³⁵Cl in the d5/2–s1/2–d3/2 shell model with a surface delta force, spin 5/2

³⁵Cl is modelled as nine protons and ten neutrons outside an inert ¹⁶O core, in the finite basis of the orbits 0d5/2, 1s1/2 and 0d3/2 at ε = 0, 0.9 and 5.1 MeV. They interact only through the surface delta force −4πA δ(Ω₁₂), with all radial integrals set to 1 and A = 1.2 MeV for pairs of isospin 0 and 1 MeV for isospin 1. Bound E, the lowest of the 400 levels with spin I = 5/2.

Bounds are rounded outwards (lower ones down, upper ones up). Gaps come from the printed numbers, and each set of other percentages is rounded to sum to 100%, counting any unlisted rest.

Diagonal elements of the interaction V, in MeV:
d5/2–d5/2, J = 0…5: −3.00, −1.95, −0.69, −1.10, −0.29, −1.71
d5/2–s1/2, J = 2, 3: −0.96, −2.40 (T = 0) and −1.20, 0 (T = 1)
d5/2–d3/2, J = 1…4: −4.32, −1.71, −0.89, −1.71 (T = 0) and 0, −0.34, 0, −1.14 (T = 1)
s1/2–s1/2, J = 0, 1: −1.00, −1.20
s1/2–d3/2, J = 1, 2: −2.40, −1.44 (T = 0) and 0, −0.80 (T = 1)
d3/2–d3/2, J = 0…3: −2.00, −1.44, −0.40, −1.44
Between J = 0 pairs in d5/2, s1/2, d3/2, V ≈ [−3.00, −1.73, −2.45; −1.73, −1.00, −1.41; −2.45, −1.41, −2.00].

Average over all determinants of protons (d5/2)⁶ (s1/2)² (d3/2)¹, neutrons (d5/2)⁶ (s1/2)² (d3/2)². Pair counts times means of the unrounded V, isospin 0 then 1, are 21·(−1.543) + 45·(−0.600) for d5/2–d5/2, 12·(−1.800) + 36·(−0.500) for d5/2–s1/2, 9·(−1.800) + 27·(−0.500) for d5/2–d3/2, 3·(−1.200) + 3·(−1.000) for s1/2–s1/2, 3·(−1.800) + 9·(−0.500) for s1/2–d3/2 and 1.25·(−1.440) + 1.75·(−0.667) for d3/2–d3/2. With Σε = 18.9, this centroid, taken without regard to spin, is −129.27.

H is the sum over 171 pairs of V + (ε₁ + ε₂)/18, whose lowest eigenvalues, with their (J, T), are at least −6.998 (1, 0), −5.806 (0, 1), −4.041 (3, 0), −3.871 (2, 0) and −3.760 (1, 0). So E ≥ 171·(−6.998) ≥ −1196.66. By Sasaki's bound one pair state holds at most (19 − 1)/2 = 9 pairs, so filling the multiplets gives E ≥ 27·(−6.998) + 27·(−5.806) + 63·(−4.041) + 45·(−3.871) + 9·(−3.760) ≥ −808.33.

Minimizing ⟨H⟩ over two-body density matrices that obey necessary conditions gives a lower bound. Coupled to good angular momentum, the matrix has 63 entries, with ⟨I²⟩ = 35/4 (which fixes the spin only on average) and ⟨T²⟩ ≥ 3/4. D, Q and G require ⟨O†O⟩ ≥ 0 for O = aa, a†a† and a†a, and T1 and T2 require ⟨O†O + OO†⟩ ≥ 0 for a†a†a† and a†a†a, in blocks labelled by the rank and isospin of O. Where a row's optimum clearly violates a block not yet imposed, one is named.
conditions | blocks, largest size | E ≥ | gap | violated eigenvalue | time
D | 10, 5 | −660.64 | 9492% | G(1, 0): −20 | 30 ms
DQ | 20, 5 | −150.40 | 281% | G(2, 0): −0.36 | 30 ms
DG | 22, 8 | −146.42 | 210% | Q(2, 0): −0.21 | 80 ms
DQG | 32, 8 | −141.19 | 115% | T2(3/2, 1/2): −0.070 | 0.1 s
+T1 | 45, 22 | −141.19 | 115% | T2(3/2, 1/2): −0.070 | 0.2 s
+T2 | 60, 66 | −139.12 | 78% | – | 2 s
From above, diagonalization (1,395 states, 0.5 s) gives −134.81. So −139.12 ≤ E ≤ −134.81 MeV, with the lower bound from the +T2 row, whose own certificate isn't printed. Gaps to that upper bound are shares of 5.54 MeV, the trial state's gain below the centroid.

In the trial state, the DQG certificate's squares make up its gap of 6.38 MeV (G 71%, Q 29%). Of its 12 G blocks, these matter most. Listed, from unrounded values, are the lowest eigenvalue at the DQ optimum, the MeV lost if the block is dropped, its squares' value in the trial state, and the main transitions in its leading square.
block | eigenvalue | loss | value | transitions
(1, 0) | −0.27 | 2.9 | 0.87 | 60% d3/2→d5/2, 16% d3/2→d3/2, 13% s1/2→s1/2
(1, 1) | −0.10 | 0.55 | 1.33 | 42% d3/2→d5/2, 22% d5/2→d5/2, 21% s1/2→s1/2
(3, 0) | −0.22 | 0.44 | 0.95 | 46% d3/2→d5/2, 37% d5/2→d5/2, 10% d3/2→d3/2
(2, 0) | −0.36 | 0.29 | 1.03 | 47% d3/2→d5/2, 29% d3/2→s1/2, 16% s1/2→d3/2
(2, 1) | −0.13 | 0.20 | 0.37 | 28% d3/2→s1/2, 26% d3/2→d5/2, 26% s1/2→d5/2

The orbits' occupations (uncertified), and the number of pairs in the fullest J = 0 isotriplet:
optimum | d5/2 | s1/2 | d3/2 | pairs
DQ | 10.02 | 3.33 | 5.65 | 3.59
DQG | 10.53 | 3.24 | 5.23 | 3.03
+T1 | 10.53 | 3.24 | 5.23 | 3.03
+T2 | 10.73 | 3.38 | 4.89 | 3.01
diagonalization | 11.08 | 3.16 | 4.76 | 2.72

With ⟨H⟩ ≤ −134.81 added, the last rung proves that the lowest state has, on average, 9.25 to 11.88 nucleons in d5/2, 1.96 to 4.00 in s1/2 and 3.29 to 6.57 in d3/2. So d5/2 holds at least 0.12 fewer than the 12 of simple filling.